Two-mode Dicke model of 10 + 5 qubits

Qubits with Pauli matrices X, Y, Z form groups of N = 10 and 5, and Σₛ sums over group s. They couple to two untruncated modes through q = a + a†, q′ = b + b† and yₛ = ΣₛXᵢ/√Nₛ. In units of a's quantum,
H = a†a + 4b†b + 0.125Σ₁Zᵢ + 0.5Σ₂Zᵢ + 0.6qy₁ + 0.6qy₂ + 0.4q′y₂.
Enclose the ground energy E over all spin sectors, and ⟨q²⟩.

Bounds are rounded outwards (lower ones down, upper ones up), and product states' energies are rounded up. Gaps come from the printed numbers.

With |A|² = A†A, a†a = |a − a†|²/4 + q²/4 − 1/2, so the commuting coordinates x = (q, q′, y₁, y₂) have the potential xᵀKx/4, with K = [1, 0, 1.2, 1.2; 0, 4, 0, 0.8; 1.2, 0, 0, 0; 1.2, 0.8, 0, 0]. The qubits' splittings are Δ = 0.25, 1. If each group were an oscillator (Holstein–Primakoff), the squared frequencies would be the eigenvalues of diag(1, 4, 0.25, 1)(K + diag(0, 0, 0.25, 1)), so z⁴ − 18.0625z³ + 29.765z² + 13.9075z − 5.4384 = 0 and z ≈ −0.576, 0.265, 2.20, 16.2. A negative root means that ⟨X⟩ = 0 is unstable at large N, so there is no estimate. A product state with ⟨X⟩ = 0.995, 0.963, and each mode in its best Gaussian state, gives E ≤ −11.09570. Ritz's method on 19800 permutation-symmetric states about it gives E ≤ −11.10444, a gain of C ≈ 0.00874.

From below, subtract |A|²/4 for one operator A on each mode and each qubit, as if the ground state were a Gaussian in x.
For a: A = (a − a†) + 0.9882q − 0.0008q′ + 1.3305y₁ + 0.9733y₂. Its commutator leaves (0.9882 − 1)/2 = −0.0059.
For b: A = 2(b − b†) − 0.0017q + 1.9997q′ + 0.012y₁ + 0.3769y₂. Its commutator leaves (3.9994 − 4)/2 = −0.0003.
For a qubit of group 1: A = −icY + 1.556(X − y₁/√10) + (0.0294q + 0.0001q′ + 0.139y₁ − 0.1138y₂)/√10. Its own X has the weight 1.556 + (0.139 − 1.556)/10 = 1.4143, so c = 0.25/1.4143 ≈ 0.17677 makes the commutator supply 0.125Z. In the sum over the group, Σ(X − y/√N)² = N − y² and its cross terms cancel, so the group costs 10(c² + 1.556²)/4 ≤ 6.13096.
For a qubit of group 2: A = −icY + 1.9276(X − y₂/√5) + (0.1498q + 0.029q′ − 0.7942y₁ + 1.6164y₂)/√5. Its own X has the weight 1.9276 + (1.6164 − 1.9276)/5 = 1.86536, so c = 1/1.86536 ≈ 0.53609, and the cost is 5(c² + 1.9276²)/4 ≤ 5.0038.
Let W's rows be the linear forms in x that end each A. What is left of K is
K + diag(0, 0, 1.556², 1.9276²) − WᵀW = [0.00015347, −0.00015709, 0.00010486, 0.00003467; −0.00015709, 0.00035826, 0.0000859, 0.00022749; 0.00010486, 0.0000859, 0.00068711, 0.00006463; 0.00003467, 0.00022749, 0.00006463, 0.00057586].
That is positive semidefinite, with the nonzero pivots 1.5e-4, 2.0e-4, 4.3e-4, 1.1e-4, so E ≥ −0.0059 − 0.0003 − 6.13096 − 5.0038 = −11.14096.

With more digits, and with parts of W left out:
restriction | lower bound | gap/C | time
no x in the modes' A (adiabatic) | −13.596 | 285 | 10 ms
W diagonal | −12.508 | 161 | 10 ms
no q or q′ in the qubits' A | −11.147 | 4.9 | 10 ms
no y in the modes' A | −11.633 | 60 | 10 ms
no restriction | −11.13834 | 3.9 | 10 ms

Re-optimized squares give H + 0.01q² ≥ −10.74184 and H − 0.01q² ≥ −11.56859. Subtracting E ≤ −11.10444 and dividing shows 36.26 ≤ ⟨q²⟩ ≤ 46.415 in the ground state, where a's vacuum has 1.

With one thing changed, and C taken afresh in each row:
change | product state's ⟨X⟩ | its energy | oscillator estimate | E | gap/C
mode–qubit couplings × 0.25 | 0, 0 | −3.750000 | −3.786029 | [−3.785582, −3.785510] | 0.0020
× 0.5 | 0.878, 0.556 | −4.145 | unstable | [−4.251, −4.204] | 0.80
× 0.75 | 0.982, 0.887 | −6.722 | unstable | [−6.789, −6.744] | 2.0
× 1.5 | 0.999, 0.993 | −24.2357 | unstable | [−24.2570, −24.2379] | 8.7
× 2 | 1, 0.998 | −42.850 | unstable | [−42.879, −42.867] | 0.71
each N × 4 | 0.995, 0.963 | −44.3828 | unstable | [−44.4235, −44.3914] | 3.7
each N × 20 | 0.995, 0.963 | −221.9141 | unstable | [−221.9553, −221.9237] | 3.3